Band bottom of a rectangular array of antidots with plane group p2mm

A particle in the infinite continuum has H = −∇²/(4π²) + V. The cell is spanned by perpendicular vectors of lengths 1 and 1.5. With centres in fractional coordinates, V = 3 in discs of radius 0.16 centred at (0, 1/4) and (0, 3/4); V = 6 in discs of radius 0.11 centred at (1/4, 1/2) and (3/4, 1/2); and V = 0 elsewhere. Bound its least energy E₀.

Bounds are rounded outwards (lower ones down, upper ones up), and each term in a sum's upper bound is rounded up. Percentage widths come from the printed numbers.

The discs fill f = 2×π×0.16²/1.5 ≈ 0.10723 and 2×π×0.11²/1.5 ≈ 0.05068 of the cell. So ⟨V⟩ ≈ 0.6258, its variance is σ² ≈ 2.398, and 0 ≤ E₀ ≤ 0.626. Wave vectors are listed in the reciprocal basis, so exp(2πi G·r) is periodic for integers G = (h, j), and |G|² = h² + (4/9)j². The ground state is periodic, and every wave but the constant has kinetic energy t = |G|² ≥ 4/9. Temple's bound fails, since 4/9 doesn't exceed ⟨V⟩. Capping all those t at 4/9 lowers H to 4/9 + V minus 4/9 times the projector on the constant. So E is a lower bound if 4/9 + V − E is positive, with harmonic mean at least 4/9. At E = 0.063 that mean is 1/(0.10723/(4/9 + 2.937) + 0.05068/(4/9 + 5.937) + 0.84209/(4/9 − 0.063)) ≈ 0.4450.

The Fourier coefficients are V(G) = Σ V f F S, where F = 2J₁(x)/x at x = 2π|G| × radius, and S is the mean of exp(−2πi G·r) over the centres. Let w sum |V(G)|² over a set of equivalent G, so that by Parseval the w total σ². Among the first shells, it vanishes for (1, 1). Off the constant, H ≥ t, so by the Schur complement any E below 4/9 with Σ w/(t − E) ≤ ⟨V⟩ − E is a lower bound. Try E = −0.21, with F and w calculated from unrounded values:

G | count | t | x | F | S | w | w/(t + 0.21) ≤
(0, 1) | 2 | 4/9 | 0.67, 0.46 | 0.945, 0.974 | 0, −1 | 0.17536 | 0.2680
(1, 0) | 2 | 1 | 1.01, 0.69 | 0.879, 0.941 | 1, 0 | 0.15988 | 0.1322
(0, 2) | 2 | 16/9 | 1.34, 0.92 | 0.792, 0.898 | −1, 1 | 0.000669 | 0.0004
(1, 2) | 4 | 25/9 | 1.68, 1.15 | 0.688, 0.843 | −1, 0 | 0.19584 | 0.0656
(2, 0) | 2 | 4 | 2.01, 1.38 | 0.573, 0.779 | 1, −1 | 0.005556 | 0.0014
(0, 3) | 2 | 4 | 2.01, 1.38 | 0.573, 0.779 | 0, −1 | 0.1124 | 0.0267
(2, 1) | 4 | 40/9 | 2.12, 1.46 | 0.534, 0.757 | 0, 1 | 0.21203 | 0.0456

The remaining 1.5363, or 64% of σ², has t ≥ 5 and adds at most 0.2949. The total, 0.8348, is under ⟨V⟩ − E ≥ 0.8358, so E₀ ≥ −0.21, which is worse than 0.063, and even than min V.

Now keep all waves below t = Λ, and write [g] for a function's matrix in them. Schur's bound subtracts ([V²] − [V]²)/(Λ − E) from [V]. Capping the kinetic energy at Λ replaces [V] by [1/(Λ + V − E)]⁻¹ − Λ + E, since a positive g is at least [1/g]⁻¹. Either way, E is a lower bound if t plus that matrix has no eigenvalue below E.

waves | Λ | Ritz (upper) | Schur | capped | width/(⟨V⟩ − E₀) | time
1 | 4/9 | 0.63 | −1.02 | 0.06 | 146% | 3 ms
9 | 16/9 | 0.29 | −0.63 | 0.16 | 33% | 3 ms
27 | 52/9 | 0.249 | 0.202 | 0.222 | 6.9% | 5 ms
65 | 136/9 | 0.2374 | 0.2307 | 0.2316 | 1.5% | 8 ms
199 | 388/9 | 0.2359 | 0.2344 | 0.2345 | 0.36% | 43 ms
599 | 128 | 0.23547 | 0.23519 | 0.23519 | 0.072% | 0.5 s

So 0.23519 ≤ E₀ ≤ 0.23547. From 65 waves on, the width falls about as Λ^−1.4. The Ritz state has kinetic energy 0.15, and 2.1% and 0.30% of its weight in the two sets of discs, which fill 11% and 5.1%.

Second-order perturbation theory has Σw/t ≈ 0.39456 + 0.15988 + 0.00038 + 0.07050 + 0.00139 + 0.02810 + 0.04771, plus at most 0.3073. Its energy, in [−0.385, −0.076], is provably too low.

At other strengths:

V scaled by | ⟨V⟩ | capped, one wave | E₀ from 199 waves
−1 | −0.626 | −5.580 | [−1.998, −1.956]
0.25 | 0.156 | 0.049 | [0.1133, 0.1137]
1 | 0.626 | 0.063 | [0.2345, 0.2359]
4 | 2.503 | 0.068 | [0.3215, 0.3263]